Ranking 4 shapes of H₆⁵⁺

Shape I: Sites 1–6 are fixed in the xy plane at (0,0), (0,1), (1,1), (2,1), (3,0) and (3,1), in units of 1.6.
Shape II: Sites 1–6 are fixed in the xy plane at (0,0), (0,1), (0,2), (1,2), (2,2) and (3,2), in units of 1.6.
Shape III: Sites 1–6 are fixed in the xy plane at (0,0), (1,0), (1,1), (2,1), (3,1) and (3,2), in units of 1.6.
Shape IV: Sites 1–6 are fixed in the xy plane at (0,0), (0,1), (1,1), (2,1), (3,1) and (4,1), in units of 1.6.
Each site holds a proton. An electron in ℝ³ has H = −½Δ − Σ Zᵢ/rᵢ in atomic units, Zᵢ being the 6 charges and rᵢ its distances to them. How do I, II, III and IV rank by the ground energy E, and by E + U with the nuclear repulsion U?

Bounds are rounded outwards (lower ones down, upper ones up). Differences and the percentage come from the printed bounds.

First, each one's point group, its repulsion, and the upper bound from an atomic orbital exp(−Zᵢrᵢ) on the best site:
I (C₂v): U = 5/1.6 + 2/√5.12 + 2/3.2 + 2/√12.8 + 2/4.8 + 2/√25.6 is in [6.004851, 6.004852]. Site 3 feels the potential 2/1.6 + 1/2.26 + 1/3.2 + 1/3.58 ≈ 2.28, and gives E ≤ −2.63.
II (Cs): U = 5/1.6 + 1/√5.12 + 3/3.2 + 2/√12.8 + 1/√20.48 + 1/4.8 + 1/√25.6 + 1/√33.28 is in [5.863749, 5.863750]. Site 4 feels the potential 2/1.6 + 1/2.26 + 1/3.2 + 1/3.58 ≈ 2.28, and gives E ≤ −2.63.
III (Cs): U = 5/1.6 + 3/√5.12 + 1/3.2 + 3/√12.8 + 1/√20.48 + 1/√25.6 + 1/√33.28 is in [6.193807, 6.193808]. Site 4 feels the potential 2/1.6 + 2/2.26 + 1/3.58 ≈ 2.41, and gives E ≤ −2.74.
IV (Cs): U = 5/1.6 + 1/√5.12 + 3/3.2 + 1/√12.8 + 2/4.8 + 1/√25.6 + 1/6.4 + 1/√43.52 is in [5.706094, 5.706095]. Site 3 feels the potential 2/1.6 + 1/2.26 + 1/3.2 + 1/4.8 ≈ 2.21, and gives E ≤ −2.56.

By Lieb's monotonicity theorem, E can't fall if none of the 15 distances shrinks.
E(I) ≤ E(IV): sending I's sites 1–6 to IV's 1, 2, 3, 4, 6, 5 stretches R₁₅ from 4.8 to 6.60, R₂₅ from 5.06 to 6.4, R₃₅ from 3.58 to 4.8 and R₄₅ from 2.26 to 3.2.
E(III) ≤ E(IV): going from one to the other stretches R₁₆ from 5.77 to 6.60, R₂₄ from 2.26 to 3.2, R₂₅ from 3.58 to 4.8, R₂₆ from 4.53 to 6.4, R₃₆ from 3.58 to 4.8 and R₄₆ from 2.26 to 3.2.

Write E = −k²/2. Relative to −½Δ + k²/2, each k/rᵢ has the eigenvalue 1/n on the nth shell of Sturmians (hydrogen orbitals with exponent k) about its site. Raising these to 1/(N+1) past shell N can only strengthen the attraction, and dropping them only weaken it, so finite matrices enclose E (Birman–Schwinger). The table has these enclosures, and how many of the 6 pairs they order.
N | I | II | III | IV | by E | by E+U | time
2 | [−3.87, −1.79] | [−3.87, −1.79] | [−3.90, −1.90] | [−3.86, −1.74] | 0 | 0 | 70 ms
4 | [−3.01, −2.51] | [−3.02, −2.50] | [−3.11, −2.66] | [−2.96, −2.37] | 0 | 0 | 90 ms
6 | [−2.91, −2.79] | [−2.91, −2.78] | [−3.017, −2.924] | [−2.82, −2.64] | 3 | 4 | 0.2 s
8 | [−2.884, −2.851] | [−2.885, −2.848] | [−3.003, −2.974] | [−2.788, −2.732] | 5 | 6 | 0.8 s
10 | [−2.879, −2.863] | [−2.880, −2.863] | [−2.999, −2.984] | [−2.780, −2.757] | 5 | 6 | 3.1 s

N = 10 leaves open I/II in E. The ground state is invariant under its point group, and the same shells give a floor ρ under the second invariant level. So an invariant Gaussian trial function with variance σ² has Temple's E ≥ ⟨H⟩ − σ²/(ρ − ⟨H⟩).
I: 246 functions (9.2 s) give E ≤ ⟨H⟩ ≤ −2.8734693 and σ² ≤ 4.49×10⁻⁵; with ρ = −2.24, E(I) ≥ −2.8734693 − 4.49×10⁻⁵/0.6334693 ≥ −2.873541.
II: 492 functions (17 s) give E ≤ ⟨H⟩ ≤ −2.873969 and σ² ≤ 4.38×10⁻⁵; with ρ = −2.53, E(II) ≥ −2.873969 − 4.38×10⁻⁵/0.343969 ≥ −2.87410.

With the best bounds above, the differences in E are II − III in [0.109, 0.126], I − II in [0.00042, 0.00064] and IV − I in [0.093, 0.117]. So III < II < I < IV. The widest enclosure is 11% of the least difference between III and IV, 0.204. Despite a smaller U, II binds the electron better than I. The differences in E + U are II − IV in [0.040, 0.064], I − II in [0.14152, 0.14174] and III − I in [0.063, 0.079]. So IV < II < I < III.